Two-photon Rabi model with a Stark term and a Kerr term: bounds on ⟨σz⟩

A doublet (σz = ±1, σ₊ = σ₋† = |↑⟩⟨↓|) couples to an untruncated oscillator a. In units of a's quantum,
H = a†a + 1.5σz + 0.1σz a†a + 0.05a†²a² + 0.4(a² + a†²)(σ₊ + σ₋).
Enclose ⟨σz⟩ in the lowest of the states that H connects to |0,↑⟩ (no quanta).

Bounds are rounded outwards (lower ones down, upper ones up), and pivots are rounded down. Widths come from the printed numbers.

a²σ₋ annihilates |0,↑⟩, and a†²σ₋ and a†²σ₊ alternately generate |0,↑⟩, |2,↓⟩, |4,↑⟩, |6,↓⟩, |8,↑⟩, …. In this chain d(n) = ⟨n|H|n⟩ and β(n) = ⟨n−1|H|n⟩², counting sites from 0.
|4j,↑⟩: d(2j) = 4j + 1.5 + 0.1(4j) + 0.05(4j)(4j−1) = 0.8j² + 4.2j + 1.5, β(2j) = 0.16(4j)(4j−1).
|4j+2,↓⟩: d(2j+1) = (4j+2) − 1.5 − 0.1(4j+2) + 0.05(4j+2)(4j+1) = 0.8j² + 4.2j + 0.4, β(2j+1) = 0.16(4j+2)(4j+1).
Thus d = 1.5, 0.4, 6.5, 5.4, 13.1, 12, 21.3, 20.2, … and β = 0, 0.32, 1.92, 4.8, 8.96, 14.4, 21.12, 29.12, ….

The lowest state is a trial state for H + εσz, whose lowest level therefore obeys E(ε) ≤ E(0) + ε⟨σz⟩. So E(0) is needed from above, and E(±ε) from below. The state ψ = (69, −200, 49, −22, 6, −2) has Σψ² = 47686 and Σdψ² = 7141.5 + 16000 + 15606.5 + 2613.6 + 471.6 + 48 = 41881.2, and the links subtract 2(13800√0.32 + 9800√1.92 + 1078√4.8 + 132√8.96 + 12√14.4) ≥ 48376.3, so ⟨H⟩ ≤ (41881.2 − 48376.3)/47686 ≤ −0.1362. Its own value of σz, (4761 − 40000 + 2401 − 484 + 36 − 4)/47686 ≈ −0.698, is no bound.

For ε = 0.05, d(2j) = 0.8j² + 4.2j + 1.55 and d(2j+1) = 0.8j² + 4.2j + 0.35. For any weight q > 0, a link can lower the energy by at most qψ(n)² + (β/q)ψ(n−1)², by a completed square. So H ≥ diag R, with R(n) = d(n) − q(n) − β(n+1)/q(n+1) and q(0) = 0. The weights q(2j) = 1.25(4j) and q(2j+1) = 0.64(4j+2) give
R(2j) = 0.8j² + 4.2j + 1.55 − 1.25(4j) − 0.25(4j+1) = 0.8j² − 1.8j + 1.3,
R(2j+1) = 0.8j² + 4.2j + 0.35 − 0.64(4j+2) − 0.128(4j+3) = 0.8j² + 1.128j − 1.314.
Beyond site 5, R(n) ≥ R(6) = 3.1 ≥ x = −0.1718, so there the pivots of H − x, eliminated inwards by p(n) = d(n) − x − β(n+1)/p(n+1), are at least q(n). From q(6) = 15, rounding down:
p(5): 12.1218 − 21.12/15 → 10.7138
p(4): 13.3218 − 14.4/10.7138 → 11.9777
p(3): 5.5218 − 8.96/11.9777 → 4.7737
p(2): 6.7218 − 4.8/4.7737 → 5.7162
p(1): 0.5218 − 1.92/5.7162 → 0.1859
p(0): 1.7218 − 0.32/0.1859 → 0.0004
All are positive, so E(0.05) ≥ −0.1718.

For ε = −0.05, d(2j) = 0.8j² + 4.2j + 1.45 and d(2j+1) = 0.8j² + 4.2j + 0.45. The same q gives R(2j) = 0.8j² − 1.8j + 1.2 and R(2j+1) = 0.8j² + 1.128j − 1.214. Beyond site 5, R(n) ≥ R(6) = 3 ≥ x = −0.1022, and from q(6) = 15:
p(5): 12.1522 − 21.12/15 → 10.7442
p(4): 13.1522 − 14.4/10.7442 → 11.8119
p(3): 5.5522 − 8.96/11.8119 → 4.7936
p(2): 6.5522 − 4.8/4.7936 → 5.5508
p(1): 0.5522 − 1.92/5.5508 → 0.2063
p(0): 1.5522 − 0.32/0.2063 → 0.001
So E(−0.05) ≥ −0.1022.

Hence ⟨σz⟩ ≥ (−0.1718 + 0.1362)/0.05 = −0.712 and ⟨σz⟩ ≤ (−0.1362 + 0.1022)/0.05 = −0.68. With more digits in the energies:
last site kept | ε | lower | upper | width/range of σz
2 | ±0.1 | −1.29 | −0.09 | 0.60
2 | ±0.01 | −6.5 | 5.1 | 5.8
2 | ±0.001 | −59 | 57 | 58
5 | ±0.1 | −0.717 | −0.674 | 0.022
5 | ±0.01 | −0.710 | −0.684 | 0.013
5 | ±0.001 | −0.81 | −0.59 | 0.11
10 | ±0.1 | −0.716 | −0.675 | 0.021
10 | ±0.01 | −0.6991 | −0.6950 | 0.0021
10 | ±0.001 | −0.69724 | −0.69683 | 2.1e-4

The curvature −E″(0) ≈ 0.40 adds about 0.40|ε| to the width at small ε, while errors in the energies are divided by |ε|. From the row with last site 10 and ε = ±0.001, −0.69724 ≤ ⟨σz⟩ ≤ −0.69683.